Weighted cluster bounds for the t–J model on the sawtooth chain at n = 2/3

Spin-½ electrons move on an infinite one-dimensional lattice with sites A and B in each cell, and the operators c are projected so that no site is doubly occupied. Each cell's bonds, with the far end's cell offset in brackets, are of two types:
  α (base): A–A(1), with t = 1, J = 0.5
  β (teeth): A–B, B–A(1), with t = 0.7, J = 0.24
Coordination numbers are 4 for A, and 2 for B.

  H = Σ_bonds [−t T_ij + J(S_i·S_j − (1/4) n_i n_j)],

with T_ij = Σ_σ (c†_iσ c_jσ + h.c.), n_i = n_i↑ + n_i↓ and S_i the spin at i. There are n = 2/3 electrons per site, or 4/3 per cell, and e is the ground-state energy per site. How well do clusters of 2 to 10 sites bound e from below?

Bounds are rounded outwards (lower ones down, upper ones up), and levels are rounded down unless marked “about”. Unless stated otherwise, gaps and percentages come from the printed numbers.

Single bonds. Sharing each site's terms equally among its bonds writes H − μ Σ n_i, with μ = 1.3, as a sum of two-site operators h.
  α, 1 per cell (1 = A, 2 = A): h = −T_12 + 0.5 S_1·S_2 − 0.125 n_1 n_2 − 0.325(n_1 + n_2). With N = 0 to 2 electrons the lowest levels are 0, −1.325 and −1.15.
  β, 2 per cell (1 = A, 2 = B): h = −0.7 T_12 + 0.24 S_1·S_2 − 0.06 n_1 n_2 − 0.325 n_1 − 0.65 n_2. The levels are 0, −1.2062 and −1.215.
A cell has ⟨Σ n_i⟩ = 4/3, so e ≥ [−1.325 + 2 × (−1.215) + 1.3 × 4/3]/2 ≥ −1.0109.

Upper bounds come from trial states. Uncorrelated sites, filled at random, have energy −49/900. A Fermi sea with one fixed spin direction on each site in a tripled cell (a net spin of 0.17 per site, densities that differ by up to 0.30 on equivalent sites) gives e ≤ −0.4718. Matrix-product states of bond dimension 16, 40 and 100 give e ≤ −0.6722, −0.6748 and −0.6754. A gap is the distance from a lower bound to −0.6754, relative to the energy −49/900 + 0.6754 ≈ 0.6210 gained over the uncorrelated sites.

Anderson's clusters. Averaging a ground state over the lattice's symmetries keeps its energy and gives equivalent terms equal means. So if a cluster operator h has the same total coefficient, for each type of term, as one cell of H − μ Σ n_i, then 2e − (4/3)μ = ⟨h⟩, which is at least the lowest level λ of h over all sectors of particle number and Sᶻ. Each bound has its own best μ, and a cluster's means refer to a mixture of the lowest states of h with the right density. The table gives the lower bound on e when each total is shared equally, and when the shares are optimized. Sites are named by position, so B1 is site B of cell 1.
row | sites | shape | bonds | largest sector | equal weights | optimized | gap | seconds
(a) | A0 B0 A1 | triangle | 1α 2β | 6 | −0.9634 | −0.9634 | 46% | <0.1
(b) | A0 B0 A1 A2 | triangle, one dangling site | 2α 2β | 12 | −0.8406 | −0.8164 | 23% | 0.1
(c) | A0 B0 A1 B1 | triangle, one dangling site | 1α 3β | 12 | −0.8521 | −0.8170 | 23% | <0.1
(d) | A0 B0 A1 B1 A2 | two triangles | 2α 4β | 30 | −0.7694 | −0.7109 | 5.7% | <0.1
(e) | A0 B0 A1 B1 A2 A3 | two triangles, one dangling site | 3α 4β | 90 | −0.7829 | −0.7084 | 5.3% | 0.3
(f) | A0 B0 A1 B1 A2 B2 | two triangles, one dangling site | 2α 5β | 90 | −0.7698 | −0.7061 | 4.9% | 0.4
(g) | A0 B0 A1 B1 A2 B2 A3 | three triangles | 3α 6β | 210 | −0.7537 | −0.6980 | 3.6% | 0.3
(h) | A0 B0 A1 B1 A2 B2 A3 A4 | three triangles, one dangling site | 4α 6β | 560 | −0.7447 | −0.6977 | 3.6% | 2
(i) | A0 B0 A1 B1 A2 B2 A3 B3 | three triangles, one dangling site | 3α 7β | 560 | −0.7357 | −0.6951 | 3.2% | 2
(j) | A0 B0 A1 B1 A2 B2 A3 B3 A4 | four triangles | 4α 8β | 1680 | −0.7389 | −0.6896 | 2.3% | 1
(k) | A0 B0 A1 B1 A2 B2 A3 B3 A4 A5 | four triangles, one dangling site | 5α 8β | 4200 | −0.7310 | −0.6892 | 2.2% | 26
(l) | A0 B0 A1 B1 A2 B2 A3 B3 A4 B4 | four triangles, one dangling site | 4α 9β | 4200 | −0.7227 | −0.6881 | 2.0% | 21
With equal weights (e), (f) and (j) each lose to some smaller cluster. Optimized, (d) with 5 sites beats every equal-weight row.

Number the sites as listed, from 1. Row (b) has bonds α 13 34, β 12 23. Its optimized weights, at μ = 0.63, round to
  h = −0.59 T_13 − 0.41 T_34 − 0.46 T_12 − 0.94 T_23 − 0.13 S_1·S_3 + 0.63 S_3·S_4 + 0.07 S_1·S_2 + 0.41 S_2·S_3 − 0.585 n_1 n_3 + 0.46 n_3 n_4 + 0.2 n_1 n_2 − 0.32 n_2 n_3 − 0.16 n_1 − 0.12 n_3 − 0.35 n_4 − 0.63 n_2.
With 0, 1, 2, … electrons the lowest levels are about 0.00, −1.74, −2.471, −2.474, −2.11. The proved minimum gives e ≥ [−2.4742 + 0.63 × 4/3]/2 = −0.8171. A separate certificate, not shown, has less rounded coefficients, and its own minimum over all particle numbers gives −0.8164.

Row (d) has bonds α 13 35, β 12 23 34 45. Its optimized weights, at μ = 0.52, round to
  h = −(T_13 + T_35)/2 − 0.3(T_12 + T_45)/2 − 1.1(T_23 + T_34)/2 + 0.5(S_1·S_3 + S_3·S_5)/2 − 0.27(S_1·S_2 + S_4·S_5)/2 + 0.75(S_2·S_3 + S_3·S_4)/2 − 0.125(n_1 n_3 + n_3 n_5)/2 − 0.5(n_1 n_2 + n_4 n_5)/2 + 0.38(n_2 n_3 + n_3 n_4)/2 + 0.08(n_1 + n_5)/2 − 0.6 n_3 − 0.52(n_2 + n_4)/2.
The levels are about 0.00, −1.51, −2.088, −2.116, −2.113, −1.83. The proved minimum gives e ≥ [−2.1158 + 0.52 × 4/3]/2 ≥ −0.7113. A separate certificate with less rounded coefficients gives −0.7109.

Row (g) has bonds α 13 35 57, β 12 23 34 45 56 67. In its certificate, at μ = 0.55, h is the sum over rows of the coefficient times the average of the operators.
operators | equal share | mean at equal shares (uncertified) | optimized coefficient, rounded
T_ij on α bonds, total −1:
  T_13, T_57 | 2/3 | 0.62 | −0.53
  T_35 | 1/3 | 0.35 | −0.47
T_ij on β bonds, total −1.4:
  T_12, T_67 | 1/3 | 0.60 | −0.16
  T_23, T_56 | 1/3 | 0.57 | −0.61
  T_34, T_45 | 1/3 | 0.41 | −0.63
S_i·S_j on α bonds, total 0.5:
  S_1·S_3, S_5·S_7 | 2/3 | −0.17 | 0.21
  S_3·S_5 | 1/3 | −0.05 | 0.29
n_i n_j on α bonds, total −0.125:
  n_1 n_3, n_5 n_7 | 2/3 | 0.32 | −0.18
  n_3 n_5 | 1/3 | 0.35 | 0.055
S_i·S_j on β bonds, total 0.48:
  S_1·S_2, S_6·S_7 | 1/3 | −0.28 | −0.18
  S_2·S_3, S_5·S_6 | 1/3 | −0.18 | 0.4
  S_3·S_4, S_4·S_5 | 1/3 | −0.09 | 0.26
n_i n_j on β bonds, total −0.12:
  n_1 n_2, n_6 n_7 | 1/3 | 0.38 | −0.18
  n_2 n_3, n_5 n_6 | 1/3 | 0.35 | −0.03
  n_3 n_4, n_4 n_5 | 1/3 | 0.40 | 0.09
n_i on A, total −0.55:
  n_1, n_7 | 1/2 | 0.66 | 0.06
  n_3, n_5 | 1/2 | 0.61 | −0.61
n_i on B, total −0.55:
  n_2, n_6 | 2/3 | 0.69 | −0.19
  n_4 | 1/3 | 0.70 | −0.36
The levels are about 0.00, −1.17, −1.81, −2.03, −2.130, −2.129, −2.125, −1.78. The proved minimum gives e ≥ [−2.1301 + 0.55 × 4/3]/2 ≥ −0.6984. A separate certificate with less rounded coefficients gives −0.6980. Equal weights let ⟨T_13⟩ exceed ⟨T_35⟩ by 0.27, and the optimum brings both to about 0.47.

Reweighting (g) gains 0.0557, or 71% of its gap at equal weights. By the unrounded bounds of separate runs, reweighting only S_i·S_j gives 47% of that gain, only T_ij gives 30%, only n_i n_j gives 9% and only n_i gives 1%. Reweighting all but S_i·S_j gives 64%, all but T_ij gives 86%, all but n_i n_j gives over 99% and all but n_i gives 98%.

The gap 0.0226 of (g) splits among the terms of H by the difference of their uncertified means:
term | coefficient per site | mean in the bound | in the best trial state | part of the gap
T_ij on α bonds | −0.5 | 0.468 | 0.451 | 0.009
T_ij on β bonds | −0.7 | 0.506 | 0.489 | 0.012
S_i·S_j on β bonds | 0.24 | −0.172 | −0.163 | 0.002
Three smaller terms, not listed, make up −0.00002.

Result: −0.6881 ≤ e ≤ −0.6754, a gap of 2.0%. The lower bound comes from row (l), by a separate certificate that is not shown. The best mean-field energy found, −0.4718, is too high by 0.2036 to 0.2163.